A donor and its image at an impenetrable interface

Let r₁ and r₂ be the distances from z = −0.25 and z = 0.25 on the axis. An electron is kept to z > 0, with ψ = 0 on the boundary and H = −½∇² + 0.5/r₁ − 1/r₂ (its own image is neglected), in effective atomic units. Enclose E, the lowest level with L_z = 0, in the 3D continuum.

Bounds are rounded outwards (lower ones down, upper ones up), as are the least and greatest ratios before they are added. Gaps come from the printed numbers.

Removing the wall and the repulsion gives E ≥ −1/2.

With ξ, η = (r₁ ± r₂)/0.5 and ψ = f(ξ)g(η), 2r₁r₂(H − ε)ψ/ψ = α(ξ) + β(η), where
  αf = (1 − ξ²)f″ − 2ξf′ − (0.125εξ² + 0.25ξ)f,
  βg = (η² − 1)g″ + 2ηg′ + (0.125εη² − 0.75η)g.
For positive f and g that vanish at the wall, min α + min β ≥ 0 proves E ≥ ε, and max α + max β ≤ 0 proves E ≤ ε, since (H − ε)ψ/ψ then has one sign (Barta). Write ε = −p²/0.125. Put t = (ξ − 1)/(ξ + 1) in f and η = 1 − t in g, with derivatives in t from now on. The form f = e^(−pξ)(ξ + 1)^σ u(t), with σ = 0.125/p − 1, keeps α bounded. When a quotient's numerator and denominator are expanded in t^j(1 − t)^(n − j), it is a weighted mean of the ratios of their coefficients.

At p = 0.0701:
  491401αu = −(491401t − 982802t² + 491401t³)u″ − (491401 − 350892.8404t − 278297t²)u′ − (436390.08037199 + 301401t)u,
  u = 2 + t,
  α = (−1364181.16074398 − 688299.23997199t − 23104t²)/[491401(2 + t)],
  with ratios −1364181.16074398/982802 ≈ −1.3881, −3416661.56145995/2457005 ≈ −1.3906, −2075584.40071597/1474203 ≈ −1.4079.
  βg = −(2t − t²)g″ − (2 − 2t)g′ − (0.75491401 − 0.75982802t + 0.00491401t²)g, and a finite β needs g″(1) = 0,
  g = (1 − t)(55 − 5t + 2t² − t³ + t⁴) = 55 − 60t + 7t² − 3t³ + 2t⁴ − t⁵,
  β = (78.47972945 − 10.43488885t + 34.42076133t² − 57.7008599t³ + 28.47542995t⁴ + 0.76474203t⁵ − 0.00491401t⁶)/(55 − 5t + 2t² − t³ + t⁴),
  with ratios 78.47972945/55 ≈ 1.4269, 460.44348785/325 ≈ 1.4167, 1159.44225883/802 ≈ 1.4457, 1545.22788592/1057 ≈ 1.4619, 1134.74447148/785 ≈ 1.4455, 441/312 ≈ 1.4135, 74/52 ≈ 1.4231.
Since −1.408 + 1.413 > 0, E ≥ −0.039313.

At p = 0.0693:
  480249αu = −(480249t − 960498t² + 480249t³)u″ − (480249 − 321621.0228t − 291753t²)u′ − (437194.34757999 + 310249t)u,
  u = 5 + 3t,
  α = (−3626718.73789995 − 1897964.97433997t − 55488t²)/[480249(5 + 3t)],
  with ratios −3626718.73789995/2401245 ≈ −1.5103, −9151402.45013987/6243237 ≈ −1.4658, −5580171.71223992/3841992 ≈ −1.4524.
  βg = −(2t − t²)g″ − (2 − 2t)g′ − (0.75480249 − 0.75960498t + 0.00480249t²)g,
  g = (1 − t)(69 − 7t + 3t² − t³ + t⁴) = 69 − 76t + 10t² − 4t³ + 2t⁴ − t⁵,
  β = (99.91862819 − 22.30363895t + 44.08698586t² − 56.93276514t³ + 28.47118506t⁴ + 0.76440747t⁵ − 0.00480249t⁶)/(69 − 7t + 3t² − t³ + t⁴),
  with ratios 99.91862819/69 ≈ 1.4481, 577.20813019/407 ≈ 1.4182, 1431.34821396/1003 ≈ 1.4271, 1894.7513526/1321 ≈ 1.4343, 1397.93783815/981 ≈ 1.4250, 551.25/390 ≈ 1.4135, 94/65 ≈ 1.4462.
Since −1.452 + 1.449 < 0, E ≤ −0.038419.

Polynomials fitted to flatten α and β do better, and are checked exactly. Numerical solutions guide the fits and each ε. The ranges are taken at ε ≈ E, and gaps are relative to the free level's binding 1/2 for charge 1.
degree | range of α | range of β | lower | upper | relative gap | seconds
2 | 5.1e-4 | 0.75 | −0.043 | −0.029 | 0.028 | 0.1
3 | 1.1e-4 | 0.18 | −0.0403 | −0.0369 | 0.0068 | 0.1
4 | 2.5e-5 | 0.046 | −0.03920 | −0.03840 | 0.0016 | 0.1
6 | 2.4e-6 | 0.0018 | −0.038836 | −0.038805 | 6.2e-5 | 0.1
8 | 4.7e-7 | 6.6e-5 | −0.0388215 | −0.0388202 | 2.6e-6 | 0.1
11 | 4.5e-8 | 4.4e-7 | −0.0388208760 | −0.0388208676 | 1.7e-8 | 0.2
α and β approach the separation constants −1.433 and 1.433 (uncertified).

Varying the nucleus's z:
nucleus's z | lower | upper
0.175 | −0.03612 | −0.03611
0.225 | −0.03787 | −0.03786
0.25 | −0.03883 | −0.03882
0.35 | −0.04336 | −0.04335